⁶³Ga in the p3/2–f5/2–p1/2 shell model with a contact force

⁶³Ga is modelled as three protons and four neutrons outside an inert ⁵⁶Ni core, in the finite basis of the orbits 1p3/2, 0f5/2 and 1p1/2 at ε = 0, 0.8 and 1.1 MeV. They interact only through the contact force −C b³ δ(r₁ − r₂), for oscillator orbitals of length b, with C = 80 MeV for pairs of isospin 0 and 50 MeV for isospin 1. Bound the ground-state energy E, the lowest of 13,029 levels.

Bounds are rounded outwards (lower ones down, upper ones up). Gaps come from the printed numbers, and each set of other percentages is rounded to sum to 100%, counting any unlisted rest.

Diagonal elements of the interaction V, in MeV:
p3/2–p3/2, J = 0…3: −1.80, −1.73, −0.36, −1.73
p3/2–f5/2, J = 1…4: −1.97, −0.78, −0.41, −0.78 (T = 0) and 0, −0.12, 0, −0.39 (T = 1)
p3/2–p1/2, J = 1, 2: −2.88, −1.73 (T = 0) and 0, −0.72 (T = 1)
f5/2–f5/2, J = 0…5: −1.82, −1.58, −0.42, −0.89, −0.17, −1.39
f5/2–p1/2, J = 2, 3: −0.44, −1.10 (T = 0) and −0.41, 0 (T = 1)
p1/2–p1/2, J = 0, 1: −0.90, −1.44
Between J = 0 pairs in p3/2, f5/2, p1/2, V ≈ [−1.80, −0.84, −1.27; −0.84, −1.82, −0.59; −1.27, −0.59, −0.90].

Average over all determinants of protons (p3/2)³, neutrons (p3/2)⁴. Pair counts times means of the unrounded V, isospin 0 then 1, are 7.5·(−1.729) + 13.5·(−0.600) for p3/2–p3/2. With Σε = 0, this centroid gives E ≤ −21.06.

H is the sum over 21 pairs of V + (ε₁ + ε₂)/6, whose lowest eigenvalues, with their (J, T), are at least −4.435 (1, 0), −3.222 (0, 1), −2.474 (1, 0) and −1.789 (3, 0). So E ≥ 21·(−4.435) ≥ −93.14. By Sasaki's bound one pair state holds at most (7 − 1)/2 = 3 pairs, so filling the multiplets gives E ≥ 9·(−4.435) + 9·(−3.222) + 3·(−2.474) ≥ −76.34.

Minimizing ⟨H⟩ over two-body density matrices that obey necessary conditions gives a lower bound. Coupled to good angular momentum, the matrix has 63 entries, with ⟨T²⟩ ≥ 3/4. D, Q and G require ⟨O†O⟩ ≥ 0 for O = aa, a†a† and a†a, and T1 and T2 require ⟨O†O + OO†⟩ ≥ 0 for a†a†a† and a†a†a, in blocks labelled by the rank and isospin of O. Where a row's optimum clearly violates a block not yet imposed, one is named.
conditions | blocks, largest size | E ≥ | gap | violated eigenvalue | time
D | 10, 5 | −76.75 | 1037% | G(1, 0): −2.3 | 40 ms
DQ | 20, 5 | −76.75 | 1037% | G(1, 0): −2.3 | 60 ms
DG | 22, 8 | −30.32 | 89% | T2(1/2, 1/2): −0.17 | 0.1 s
DQG | 32, 8 | −30.32 | 89% | T2(1/2, 1/2): −0.17 | 0.1 s
+T1 | 45, 22 | −30.23 | 87% | T2(1/2, 1/2): −0.11 | 0.2 s
+T2 | 60, 66 | −28.47 | 51% | – | 1 s
From above, Hartree–Fock (0.2 s) gives −23.34 and diagonalization (13,029 states, 0.8 s) gives −25.96. So −28.47 ≤ E ≤ −25.96 MeV, with the lower bound from the +T2 row, whose own certificate isn't printed. Gaps to that upper bound are shares of 4.90 MeV, the trial state's gain below the centroid.

In the trial state, the DQG certificate's squares make up its gap of 4.36 MeV (G 92%, D 8%). Of its 12 G blocks, these matter most. Listed, from unrounded values, are the lowest eigenvalue at the DQ optimum, the MeV lost if the block is dropped, its squares' value in the trial state, and the main transitions in its leading square.
block | eigenvalue | loss | value | transitions
(1, 0) | −2.32 | 6.5 | 1.08 | 48% f5/2→f5/2, 20% p3/2→p3/2, 17% p1/2→p1/2
(1, 1) | −0.57 | 2.6 | 1.63 | 31% p3/2→p3/2, 30% p1/2→p3/2, 23% p3/2→p1/2
(2, 0) | −0.86 | 0.88 | 0.29 | 48% f5/2→p1/2, 34% f5/2→p3/2, 13% p1/2→f5/2
(2, 1) | −0.39 | 0.50 | 0.54 | 30% p1/2→p3/2, 21% p3/2→p3/2, 18% f5/2→f5/2
(3, 0) | −0.88 | 0.42 | 0.06 | 73% f5/2→f5/2, 19% f5/2→p1/2, 7% f5/2→p3/2
(4, 0) | −0.92 | 0.19 | 0.34 | 86% f5/2→p3/2, 13% p3/2→f5/2
(0, 1) | −0.14 | 0.0059 | 0.03 | 85% f5/2→f5/2, 13% p1/2→p1/2

The orbits' occupations (uncertified), and the number of pairs in the fullest J = 0 isotriplet, with I the total spin:
optimum | p3/2 | f5/2 | p1/2 | pairs | ⟨I²⟩
DQ | 3.89 | 1.44 | 1.67 | 13.50 | −127.2
DQG | 4.23 | 1.00 | 1.78 | 1.78 | 0.9
+T1 | 4.10 | 1.17 | 1.73 | 1.79 | 0.8
+T2 | 4.76 | 0.64 | 1.60 | 2.02 | 0.6
Hartree–Fock | 5.48 | 0.002 | 1.52 | 1.74 | 7.5
diagonalization | 5.11 | 0.16 | 1.73 | 1.92 | 0.8
The +T2 optimum is still no state, as an odd number of nucleons has ⟨I²⟩ ≥ 3/4.

With ⟨H⟩ ≤ −25.96 added, the last rung proves that the lowest state has, on average, 2.85 to 6.48 nucleons in p3/2, 0.00 to 2.49 in f5/2 and 0.28 to 3.21 in p1/2. So p3/2 holds at least 0.52 fewer than the 7 of simple filling.